The scattering length of the potential r/(1 + r)⁸ in the s wave, bounded by its Born series

In the continuum in three dimensions, H = −∇² + g v(r) (ħ = 1, mass ½), with v(r) = r/(1 + r)⁸. At zero energy and ℓ = 0 the radial function R approaches 1 − a/r. How tightly do N Born terms confine a at g = −91 and g = 1000, and what changes with v multiplied by 1/(1 + r)²?

Bounds are rounded outwards (lower ones down, upper ones up), as is the limit on the eigenvalues x, but coefficients in formulas go to the nearest. Percentages, except shares of μ, come from the printed numbers.

Expand r R = Σ(−g)ⁿfₙ from the free solution f₀ = y − 1, where y = 1 + r. Later orders are bounded and solve −fₙ₊₁″ = v fₙ with fₙ₊₁(0) = 0. Then a = m₀g − m₁g² + m₂g³ − …, with mₙ = fₙ₊₁(∞).

v f₀ = 1/y⁶ − 2/y⁷ + 1/y⁸
f₁ = 1/140 − 1/(20y⁴) + 1/(15y⁵) − 1/(42y⁶)
m₀ = 1/140 ≈ 0.007142857
v f₁ = 1/(140y⁷) − 1/(140y⁸) − 1/(20y¹¹) + 7/(60y¹²) − 19/(210y¹³) + 1/(42y¹⁴)
f₂ = 127/3153150 − 1/(4200y⁵) + 1/(5880y⁶) + 1/(1800y⁹) − 7/(6600y¹⁰) + 19/(27720y¹¹) − 1/(6552y¹²)
m₁ = 127/3153150 ≈ 0.00004027718
m₂ ≈ 2.593308×10⁻⁷, m₃ ≈ 1.698923×10⁻⁹, m₄ ≈ 1.116252×10⁻¹¹, m₅ ≈ 7.338079×10⁻¹⁴, m₆ ≈ 4.824425×10⁻¹⁶

These are moments of a positive measure μ on the eigenvalues x of the Birman–Schwinger kernel K = √v (−∇²)⁻¹ √v, and a = ∫ g dμ/(1 + gx). Here Tr K = 1/105 ≈ 0.0095238 and Tr K² = 19/420420 ≈ 0.000045193, which exceeds each x², so 0 < x < 1/148. For g > −148, Jensen's inequality for dμ shows that (g/140)/(1 + 254g/45045) is below a for repulsion and above it for attraction. For x dμ it gives a ≤ g/140 − (127g²/3153150)/(1 + 0.00643865g). For (1 − 148x)dμ, whose mean is (m₁ − 148m₂)/(m₀ − 148m₁) ≈ 0.00160448, it gives a ≥ 0.00154987g/(1 + 0.00160448g) + 0.00559299g/(1 + g/148). With m₀m₂ − m₁² ≈ 2.3011×10⁻¹⁰, m₀m₃ − m₁m₂ ≈ 1.6900×10⁻¹² and m₁m₃ − m₂² ≈ 1.1754×10⁻¹⁵, the two-point Gauss rule sharpens the first formula to (g/140 + 0.0000121835g²)/(1 + 0.00734449g + 5.10784×10⁻⁶ g²). Decimals are shown rounded, while these formulas, the Born sums and the bounds use unrounded ones. The tables use such rules for N moments, fixing nodes at the ends of the range as needed (Radau, Lobatto), and gaps are relative to a as found by direct integration.

At g = −91 the sector has no bound state, since 91 < 148:
N | Born sum | lower | upper | gap
1 | −0.6500 | −1.69 | −0.65 | 71%
2 | −0.9835 | −1.517 | −1.33 | 13%
3 | −1.179 | −1.487 | −1.455 | 2.2%
4 | −1.295 | −1.4757 | −1.46840 | 0.50%
5 | −1.365 | −1.46944 | −1.468838 | 0.041%
6 | −1.407 | −1.468876 | −1.46885322 | 0.0016%
Direct integration (uncertified) gives −1.46885348, so the four-term sum misses by 12% and the Gauss rule by 0.031%.

At g = 1000 the series diverges, its radius being below m₀/m₁ ≈ 177.3:
N | Born sum | lower | upper | gap
1 | 7.143 | 0.92 | 7.15 | 423%
2 | −33.13 | 1.07 | 1.96 | 60%
3 | 226.2 | 1.31 | 1.73 | 29%
4 | −1473 | 1.436 | 1.64 | 14%
5 | 9690 | 1.443 | 1.4809 | 2.6%
6 | −63690 | 1.4707 | 1.4792 | 0.58%
7 | 418800 | 1.47091 | 1.47194 | 0.070%
Direct integration (uncertified) gives 1.47178, so the upper bound has 82% of the slack at N = 4.

With v multiplied by 1/(1 + r)²:
v f₀ = 1/y⁸ − 2/y⁹ + 1/y¹⁰
f₁ = 1/504 − 1/(42y⁶) + 1/(28y⁷) − 1/(72y⁸)
m₀ = 1/504 ≈ 0.001984127
v f₁ = 1/(504y⁹) − 1/(504y¹⁰) − 1/(42y¹⁵) + 5/(84y¹⁶) − 25/(504y¹⁷) + 1/(72y¹⁸)
f₂ = 137/28068768 − 1/(28224y⁷) + 1/(36288y⁸) + 1/(7644y¹³) − 1/(3528y¹⁴) + 5/(24192y¹⁵) − 1/(19584y¹⁶)
m₁ = 137/28068768 ≈ 4.880870×10⁻⁶
m₂ ≈ 1.339182×10⁻⁸, m₃ ≈ 3.726294×10⁻¹¹
Now Tr K = 1/252 ≈ 0.0039683, so 0 < x < 1/252. For g > −252, 0.00151824g/(1 + 0.00199713g) + 0.000465883g/(1 + g/252) ≤ a ≤ g/504 − (137g²/28068768)/(1 + 0.00274374g). At g = −91 that is −0.23521 ≤ a ≤ −0.234423, around the integrated −0.23449021, a gap of 0.34% instead of 2.2%. The Gauss rule (g/504 + 1.30694×10⁻⁶ g²)/(1 + 0.00311866g + 9.22283×10⁻⁷ g²) gives a ≤ −0.23448945. Numerically, the largest x is 1/358.4 instead of 1/152.1, and its share of μ 86% instead of 84%.